Ising model on the garnet lattice, with J₁, J₂, W and h

The infinite garnet lattice has sites (0,2,−3), (−1,0,−2), (3,0,−2), (0,−2,−1), (2,−3,0), (−2,−1,0), (2,1,0), (−2,3,0), (0,2,1), (−3,0,2), (1,0,2), (0,−2,3), repeated with periods (4,4,4), (4,−4,4) and (−4,4,4), with metric R² = x² + y² + z². Each site has a spin σ = ±1, and H = Σ J σᵢσⱼ + Σ W σᵢσⱼσₖ − Σ h σᵢ, counting each pair once, with couplings labelled by symmetry class. W acts on every image of the triangle (2,1,0), (−2,3,0), (0,2,1) (2 per site).

class | R² | example | pairs per site
1 | 6 | (2,1,0) to (0,2,1) | 2
2 | 14 | (−2,−1,0) to (0,2,1) | 4

Bound the ground-state energy per site, E₀, for (J₁, J₂, W, h) = (8, −3, −1, 11), (5, −3, 1, 9) and (3, 1, 1, 3).

With spatial averages M = ⟨σ⟩, C = ⟨σᵢσⱼ⟩ and T = ⟨σᵢσⱼσₖ⟩, the energy per site is E = 2J₁C₁ + 4J₂C₂ + 2WT − hM. An inequality that holds in every state of a small cluster can be averaged over all the cluster's symmetry images. That makes it a linear constraint on these moments in any configuration, periodic or not. Below, a, b, c, … are the values on a cluster's sites, in order, and brackets give the classes of their pairs. Each step adds a constraint that the last optimum violates, and minimizes E again. The steps were picked from a wider search, with the final certificate known.

For (8, −3, −1, 11), E = −11M + 16C₁ − 12C₂ − 2T. Term by term, E ≥ −41 at the moments (M, C₁, C₂, T) = (1, −1, 1, 1).
On the pair a (2,1,0), b (0,2,1) [in class 1], L₁ = ⟨(1−a)(1−b)⟩ = 1 − 2M + C₁ ≥ 0. It was −2 at the last optimum; now linear programming gives E ≥ −30 at (0, −1, 1, 1).
On the triangle a (−2,−1,0), b (0,2,1), c (1,0,2) [bc in class 1; ab, ac in 2], ⟨(b+c−a)²⟩ = 3 + 2C₁ − 4C₂ ≥ 1, as the sum is odd, so L₂ = 1 + C₁ − 2C₂ ≥ 0. It was −2; now E ≥ −18 at (0, −1, 0, 1).
On (2,1,0), (0,2,1), (1,0,2) [all pairs in class 1], (a+b+c)² ≥ 1 gives L₃ = 1 + 3C₁ ≥ 0. It was −2; now E ≥ −15 at (1/3, −1/3, 1/3, 1).
On (2,1,0), (−2,3,0), (0,2,1), add these lines, whose means follow the arrows:
  −(a + b) → −2M
  ac + bc → 2C₁
  −2abc → −2T
Over 2³ states the least sum is −2, so L₄ = 1 − M + C₁ − T ≥ 0. It was −2/3; now E ≥ −41/3 at (1/3, −1/3, 1/3, 1/3).
The certificate is E + 41/3 = (9/2)L₁ + 6L₂ + (7/6)L₃ + 2L₄, in which no term is negative. From above, a search of periodic cells suggests σ = −1 only where 3x + y ≡ 5, 7 mod 8 (12-site cell). Per cell 16 of 24 and 16 of 48 pairs are antiparallel, which matches the optimum, so E₀ = −41/3.
Relative to the ordering energy (a uniformly random configuration’s energy minus this one’s), 41/3, the gap went 200%, 120%, 32%, 9.8%, 0, and dropping one constraint reopens it to 44% (L₁), 59% (L₂), 17% (L₃) or 9.8% (L₄). For general couplings the multipliers are (2W + h)/2 on L₁, −2J₂ on L₂, (4J₁ + 4J₂ + 2W − h)/6 on L₃ and −2W on L₄. Varying h alone, the proof holds for 2 ≤ h ≤ 18. Above 18 the structure is beaten by σ = +1 everywhere, with moments (1, 1, 1, 1).

For (5, −3, 1, 9), E = −9M + 10C₁ − 12C₂ + 2T. With L₁ to L₄, E ≥ −13 at (1, 1, 1, −1).
On the sites of L₄, add:
  −(a + b) → −2M
  −(ac + bc) → −2C₁
  2abc → 2T
Over 2³ states the least sum is −2, so L₅ = 1 − M − C₁ + T ≥ 0. It was −2; now E ≥ −37/3 at (1/3, −1/3, 1/3, −1).
On the tetrahedron a (−1,0,−2), b (2,1,0), c (−2,3,0), d (0,2,1), add:
  a − (b + d) → −M
  bd → C₁
  −(ab + ac + ad) → −3C₂
  bcd → T
Over 2⁴ states the least sum is −2, so L₆ = 2 − M + C₁ − 3C₂ + T ≥ 0. It was −2/3; now E ≥ −11 at (1/3, −1/3, 1/3, −1/3).
On a (−1,0,−2), b (−4,2,−1), c (−2,−1,0), d (2,1,0), e (−2,3,0), f (0,2,1), g (−3,0,2), k (1,0,2), add:
  −(b + c + k) − 2e → −5M
  3be + 2ac + df + dk + ef + fk → 9C₁
  −(ad + bg + cf + eg) − 2(ab + ae + af + bc) → −12C₂
  gk − ce → 0, in a further class 3, with R² = 16
  acg + bef + def → 3T
Over 2⁸ states the least sum is −9, so L₇ = 9 − 5M + 9C₁ − 12C₂ + 3T ≥ 0. It was −2/3; now E ≥ −75/7 at (3/7, −1/7, 3/7, −1/7).
On a (−1,0,−2), b (−2,−1,0), c (2,1,0), d (−2,3,0), e (0,2,1), f (−3,0,2), g (1,0,2), k (−1,4,2), l (−2,1,4), add:
  −3(c + d + g + k) − 4e → −16M
  5(de + eg) + 4(ab + fl) + 3(ce + ek) + 2(cg + dk) → 28C₁
  −2(ac + kl) − 4(ad + bg + df + gl) − 6(ae + el) − 8(be + ef) → −48C₂
  2ck − 2dg → 0, in a further class 5, with R² = 22
  4(abf + bfl) + 2(cde + egk) → 12T
Over 2⁹ states the least sum is −32, so L₈ = 8 − 4M + 7C₁ − 12C₂ + 3T ≥ 0. It was −2/7; now E ≥ −95/9 at (1/3, −1/3, 1/3, −1/9).
The certificate is E + 95/9 = (19/6)L₁ + 2L₂ + (1/18)L₃ + (2/3)L₈. Take σ = −1 only at (1,0,−6), (0,2,−3), (3,0,−2), (−2,−1,0), (2,5,0), (0,2,1), (0,−2,3), (−2,1,4), (2,3,4), (3,0,6), (0,−2,7), (1,0,10), with periods (8,0,0), (0,8,0), (4,4,12) (36-site cell). Per cell 48 of 72 and 48 of 144 pairs are antiparallel, which matches the optimum, so E₀ = −95/9.
Relative to the ordering energy, 95/9, the gap went 23%, 17%, 4.2%, 1.5%, 0, and dropping one constraint reopens it to 23% (L₁), 4.2% (L₂) or 1.5% (L₈). Dropping just L₃ costs nothing. As M = 1/3 − (1/2)L₁ + (1/6)L₃, any configuration within ε of E₀ has 1/3 − (3/19)ε ≤ M ≤ 1/3 + 3ε.

For (3, 1, 1, 3), E = −3M + 6C₁ + 4C₂ + 2T. With L₁ to L₈, E ≥ −9 at (1/3, −1/3, −1, −1).
On the sites of L₂, (a+b+c)² ≥ 1 gives L₉ = 1 + C₁ + 2C₂ ≥ 0. It was −4/3; now E ≥ −19/3 at (1/3, −1/3, −1/3, −1).
On the sites of L₆, add:
  −(a + b + d) → −3M
  bd → C₁
  ab + ac + ad → 3C₂
  bcd → T
Over 2⁴ states the least sum is −2, so L₁₀ = 2 − 3M + C₁ + 3C₂ + T ≥ 0. It was −4/3; now E ≥ −5 at (−1/9, −1/3, −1/3, −1).
On the sites of L₄, add:
  a + b → 2M
  ac + bc → 2C₁
  2abc → 2T
Over 2³ states the least sum is −2, so L₁₁ = 1 + M + C₁ + T ≥ 0. It was −4/9; now E ≥ −14/3 at (0, −1/3, −1/3, −2/3).
On a (2,−1,−4), b (0,2,−3), c (−1,0,−2), d (3,0,−2), e (1,4,−2), f (0,−2,−1), g (−4,2,−1), k (2,−3,0), l (−2,−1,0), m (2,1,0), o (−2,3,0), p (4,−2,1), r (0,2,1), s (−1,−4,2), t (−3,0,2), u (1,0,2), v (0,−2,3), w (−2,1,4), add:
  −(b + d + k + o + t + v) − 3(c + f + l + m + r + u) → −24M
  2(cf + cl + fl + mr + mu + ru) + bc + dm + fk + lt + or + uv → 18C₁
  ab + ac + af + bd + bm + bo + cg + cm + co + cr + df + dk + dp + em + eo + er + fm + fs + fu + gl + gt + ks + ku + kv + lr + ls + lu + lv + mp + ot + pu + rt + rw + tv + uw + vw → 36C₂
  adm + bce + bcf + clt + dmu + fkl + fkp + gor + ltw + mor + ruv + suv → 12T
Over 2¹⁸ states the least sum is −22, so L₁₂ = 11 − 12M + 9C₁ + 18C₂ + 6T ≥ 0. It was −2; now E ≥ −41/9 at (1/3, −1/3, 1/9, −1).
On a (0,2,−3), b (−1,0,−2), c (1,4,−2), d (0,−2,−1), e (2,−3,0), f (−2,−1,0), g (2,5,0), k (4,−2,1), l (−3,0,2), m (5,0,2), o (3,4,2), p (4,2,3), r (−2,1,4), s (2,3,4), t (0,2,5), add:
  −(a + e + g + l + m + t) − 2(b + d + f + o + p + s) → −18M
  4(bd + bf + df + op + os + ps) → 24C₁
  ad + bl + ef + gs + mo + pt − (bc + co + dk + fr + kp + rs) → 0, in a further class 4′, with R² = 20
  af + be + dl + gp + ms + ot − 2(ag + em + lt) → 0, in class 5
  3(abc + cgo + dek + flr + kmp + rst) + 2(abd + bfl + def + gos + mop + pst) → 30T
Over 2¹⁵ states the least sum is −36, so L₁₃ = 6 − 3M + 4C₁ + 5T ≥ 0. It was −4/3; now E ≥ −79/18 at (1/6, −1/3, −1/18, −5/6).
The certificate is E + 79/18 = (83/72)L₃ + (1/24)L₁₁ + (2/9)L₁₂ + (1/8)L₁₃. Take σ = +1 only where z ≡ 0, 2 mod 6 (36-site cell). Per cell 48 of 72 and 96 of 144 pairs are antiparallel, and the moments are (−1/9, −1/3, −1/3, −5/9), so −79/18 ≤ E₀ ≤ −37/9. The gap, (1/8)·(20/9) = 5/18, comes from L₁₃ = 20/9. The search did not close it.
Relative to the ordering energy, 37/9, the gap went 119%, 54%, 22%, 14%, 11%, 6.8%, and dropping one constraint widens it to 48% (L₃), 7.2% (L₁₁), 14% (L₁₂) or 11% (L₁₃). The simpler choice of σ = −1 only where y ≡ 1 mod 2 (12-site cell) has moments (1/3, −1/3, −1/3, 1/3), so the certificate's nonzero terms are L₁₁ = 4/3 and L₁₃ = 16/3, and it lies (1/24)·(4/3) + (1/8)·(16/3) = 13/18 above the lower bound.

The searches whose results were kept took 3 s.